Barta and Temple with polynomials for a Coulomb-plus-linear potential in a ball

(a) A particle in the unit ball, with ψ = 0 on the boundary, has H = −∇² + V with V = −1/r − 8r (ħ²/2m = 1). E₀ is its lowest energy. Enclose E₀.
(b) As in (a), with V = −1/r − 20r.

Bounds are rounded outwards (lower ones down, upper ones up), the second level without V is rounded down, and energy variances are rounded up. Gaps and percentages come from the rounded numbers as printed.

(a) The ground state has no node, so work among radial states. Here ∇²ψ = ψ″ + 2ψ′/r, with weight r².

If ψ > 0 inside, Barta's inequality gives E₀ ≥ inf U, where U = Hψ/ψ.

For ψ = (1 − r)(1 + r/2) = 1 − r/2 − r²/2, Hψ = 7/2 − 15r/2 + 4r² + 4r³, and
  (1 − r)(2 + r)(U − 15/8) = 13/4 − 105r/8 + 79r²/8 + 8r³ = 8r(r − 1/2)² + (143/8)(r − 11/26)² + 21/416 ≥ 0
so E₀ ≥ 15/8 = 1.875.

For ψ = (1 − r)(1 + r/2 − r²/2) = 1 − r/2 − r² + r³/2, Hψ = 13/2 − 13r + 7r²/2 + 8r³ − 4r⁴, and
  (2 − r)(1 − r)(1 + r)(U − 5/2) = 8 − 47r/2 + 12r² + 27r³/2 − 8r⁴ = (r − 1/2)²[(1 − r)(5/2 + 8r) + 55/112] + (1849/112)(r − 57/86)² ≥ 0
so E₀ ≥ 5/2 = 2.5.

Without V the second level of this sector is 4π² > 39. As for hydrogen, −(1/10)∇² − 1/r ≥ −(1/2)²/(1/10) = −5/2, which leaves 9/10 of the kinetic energy. As
  V + 1/r + 8 = 8 − 8r = 8(1 − r) ≥ 0
H's second level is E₁ ≥ 351/10 − 5/2 − 8 > 24 = ρ. If E₁ ≥ ρ, then (H − E₀)(H − ρ) ≥ 0, so a state of mean energy η < ρ and variance σ² gives Temple's bounds η − σ²/(ρ − η) ≤ E₀ ≤ η.

For ψ = 1 − 2r² + r³, (H − 3)ψ = −1/r + 9 − 18r + 5r² + 13r³ − 8r⁴. Averaging over the normalized measure, ⟨rⁿ⟩ = 3/(n + 3). Then
  ‖ψ‖² = ⟨1 − 4r² + 2r³ + 4r⁴ − 4r⁵ + r⁶⟩ = 1 − 12/5 + 1 + 12/7 − 3/2 + 1/3 = 31/210
  (ψ, (H − 3)ψ) = ⟨−1/r + 9 − 16r − 14r² + 58r³ − 36r⁴ − 21r⁵ + 29r⁶ − 8r⁷⟩ = −3/2 + 9 − 12 − 42/5 + 29 − 108/7 − 63/8 + 29/3 − 12/5 = 53/840
  ‖(H − 3)ψ‖² = ⟨1/r² − 18/r + 117 − 334r + 388r² + 70r³ − 587r⁴ + 418r⁵ + 89r⁶ − 208r⁷ + 64r⁸⟩ = 3 − 27 + 117 − 501/2 + 1164/5 + 35 − 1761/7 + 627/4 + 89/3 − 312/5 + 192/11 = 923/4620
so η = 3 + (53/840)/(31/210) = 425/124 and σ² = (923/4620)/(31/210) − (53/124)² < 1.18. Thus E₀ ≥ 425/124 − 1.18/(24 − 425/124) > 3.370.

So 3.370 ≤ E₀ ≤ 3.428, a gap of 0.59% of the kinetic energy (9.88). Numerically (uncertified) E₀ ≈ 3.4208. On the same scale the lower bounds 1.875, 2.500 and 3.370 miss it by 16%, 9.3% and 0.51%, and the upper by 0.073%.

(b) For ψ = (1 − r)(1 + r/2) = 1 − r/2 − r²/2, Hψ = 7/2 − 39r/2 + 10r² + 10r³, and
  (1 − r)(2 + r)(U + 24/5) = 83/5 − 219r/5 + 76r²/5 + 20r³ = 20r(r − 3/5)² + (196/5)(r − 255/392)² + 47/3920 ≥ 0
so E₀ ≥ −24/5 = −4.8.

As for hydrogen, −(1/10)∇² − 1/r ≥ −(1/2)²/(1/10) = −5/2, which leaves 9/10 of the kinetic energy. As
  V + 1/r + 20 = 20 − 20r = 20(1 − r) ≥ 0
H's second level is E₁ ≥ 351/10 − 5/2 − 20 > 12 = ρ.

For ψ = 1 − 2r² + r³, (H + 3)ψ = −1/r + 15 − 30r − 7r² + 43r³ − 20r⁴. Averaging over the normalized measure, ⟨rⁿ⟩ = 3/(n + 3). Then
  ‖ψ‖² = ⟨1 − 4r² + 2r³ + 4r⁴ − 4r⁵ + r⁶⟩ = 1 − 12/5 + 1 + 12/7 − 3/2 + 1/3 = 31/210
  (ψ, (H + 3)ψ) = ⟨−1/r + 15 − 28r − 38r² + 118r³ − 36r⁴ − 93r⁵ + 83r⁶ − 20r⁷⟩ = −3/2 + 15 − 21 − 114/5 + 59 − 108/7 − 279/8 + 83/3 − 6 = 53/840
  ‖(H + 3)ψ‖² = ⟨1/r² − 30/r + 285 − 886r + 604r² + 1750r³ − 3131r⁴ + 598r⁵ + 2129r⁶ − 1720r⁷ + 400r⁸⟩ = 3 − 45 + 285 − 1329/2 + 1812/5 + 875 − 9393/7 + 897/4 + 2129/3 − 516 + 1200/11 = 4853/4620
so η = −3 + (53/840)/(31/210) = −319/124 and σ² = (4853/4620)/(31/210) − (53/124)² < 6.94. Thus E₀ ≥ −319/124 − 6.94/(12 + 319/124) > −3.05.

So −3.05 ≤ E₀ ≤ −2.57, a gap of 4.8% of the kinetic energy (10.1). Numerically (uncertified) E₀ ≈ −2.783. On the same scale the lower bounds −4.80 and −3.05 miss it by 20% and 2.6%, and the upper by 2.1%.